A local energy with a node for a particle on the 3-sphere

(a) A particle on the unit 3-sphere has H = −∇² + V with V = −4 cos²θ (ħ²/2m = 1), where θ is the angle from a pole. E₀ < E₁ < … are its levels among functions of θ alone. Bound the excited level E₁.
(b) As in (a), with V = −6 cos²θ.

Bounds are rounded outwards (lower ones down, upper ones up). Gaps and percentages come from the rounded numbers as printed.

(a) Here ∇²ψ = ψ″ + 2ψ′ cot θ, with weight sin²θ. With c = cos θ ∈ [−1, 1], V = −4c².

Let ξ = P exp(−∫W dθ) have one node in 0 < θ < π. States that vanish at ξ's node form a subspace of codimension one, on which Barta's argument works on each side, so E₁ ≥ inf U with U = Hξ/ξ = V + div W − W² + (2WP′ − ∇²P)/P and div W = W′ + 2W cot θ. W is chosen to cancel the pole, and primes mean d/dθ.

Take P = c and W = 0. Then
  2WP′ − ∇²P = 3c
  V + div W − W² = −4c²
  U = 3 − 4c²
  U + 1 = 4 − 4c² = 4(1 − c²) ≥ 0
so E₁ ≥ −1.

Take P = c and W = (2c/3) sin θ. Then
  2WP′ − ∇²P = 4c³/3 + 5c/3 = (4c²/3 + 5/3)c
  V + div W − W² = 4c⁴/9 − 16c²/9 − 2/3
  U = 4c⁴/9 − 4c²/9 + 1
  U − 8/9 = 4c⁴/9 − 4c²/9 + 1/9 = (4/9)(c² − 1/2)² ≥ 0
so E₁ ≥ 8/9 > 0.888.

Upper bound. The eigenvalues of H on any two-dimensional subspace, its Ritz values, lie above E₀ and E₁ in turn. Take φ = 1 and the orthogonal χ = c. Matrix elements are taken as (g, Hh) = ∫(g′h′ + Vgh). Averaging over the normalized measure, ⟨cⁿ⁺²⟩/⟨cⁿ⟩ = (n + 1)/(n + 4) and odd moments vanish, so ⟨c²⟩ = 1/4 and ⟨c⁴⟩ = 1/8. Then
  (φ, Hφ) = ⟨−4c²⟩ = −1
  (φ, Hχ) = ⟨−4c³⟩ = 0
  (χ, Hχ) = ⟨−4c⁴ − c² + 1⟩ = −1/2 − 1/4 + 1 = 1/4
  ‖χ‖² = ⟨c²⟩ = 1/4
The Ritz values solve (E + 1)(E − 1) = 0, so E₀ ≤ −1 and E₁ ≤ 1.

So 0.888 ≤ E₁ ≤ 1.000, a gap of 5.4% of the spacing E₁ − E₀ (2.06). Numerically (uncertified) E₁ ≈ 0.9170. On the same scale the lower bounds −1.000 and 0.888 miss it by 93% and 1.4%, and the upper by 4.0%.

(b) With c = cos θ ∈ [−1, 1], V = −6c².

Take P = c − 1/4 and W = (8c/5) sin θ. Then
  2WP′ − ∇²P = 16c³/5 − c/5 = (16c²/5 + 4c/5)(c − 1/4)
  V + div W − W² = 64c⁴/25 − 54c²/25 − 8/5
  U = 64c⁴/25 + 26c²/25 + 4c/5 − 8/5
  U + 9/5 = 64c⁴/25 + 26c²/25 + 4c/5 + 1/5 = (4/5)(c + 1/2)² + 64c⁴/25 + 6c²/25 ≥ 0
so E₁ ≥ −9/5 = −1.8.

Take P = c and W = c sin θ. Then
  2WP′ − ∇²P = 2c³ + c = (2c² + 1)c
  V + div W − W² = c⁴ − 3c² − 1
  U = c⁴ − c²
  U + 1/4 = c⁴ − c² + 1/4 = (c² − 1/2)² ≥ 0
so E₁ ≥ −1/4 = −0.25.

Upper bound. Take φ = 1 and the orthogonal χ = c. Averaging over the normalized measure, ⟨cⁿ⁺²⟩/⟨cⁿ⟩ = (n + 1)/(n + 4) and odd moments vanish, so ⟨c²⟩ = 1/4 and ⟨c⁴⟩ = 1/8. Then
  (φ, Hφ) = ⟨−6c²⟩ = −3/2
  (φ, Hχ) = ⟨−6c³⟩ = 0
  (χ, Hχ) = ⟨−6c⁴ − c² + 1⟩ = −3/4 − 1/4 + 1 = 0
  ‖χ‖² = ⟨c²⟩ = 1/4
The Ritz values solve (E + 3/2)E = 0, so E₀ ≤ −3/2 = −1.5 and E₁ ≤ 0.

So −0.250 ≤ E₁ ≤ 0.000, a gap of 15% of the spacing E₁ − E₀ (1.65). Numerically (uncertified) E₁ ≈ −0.1857. On the same scale the lower bounds −1.800 and −0.250 miss it by 98% and 3.9%, and the upper by 11%.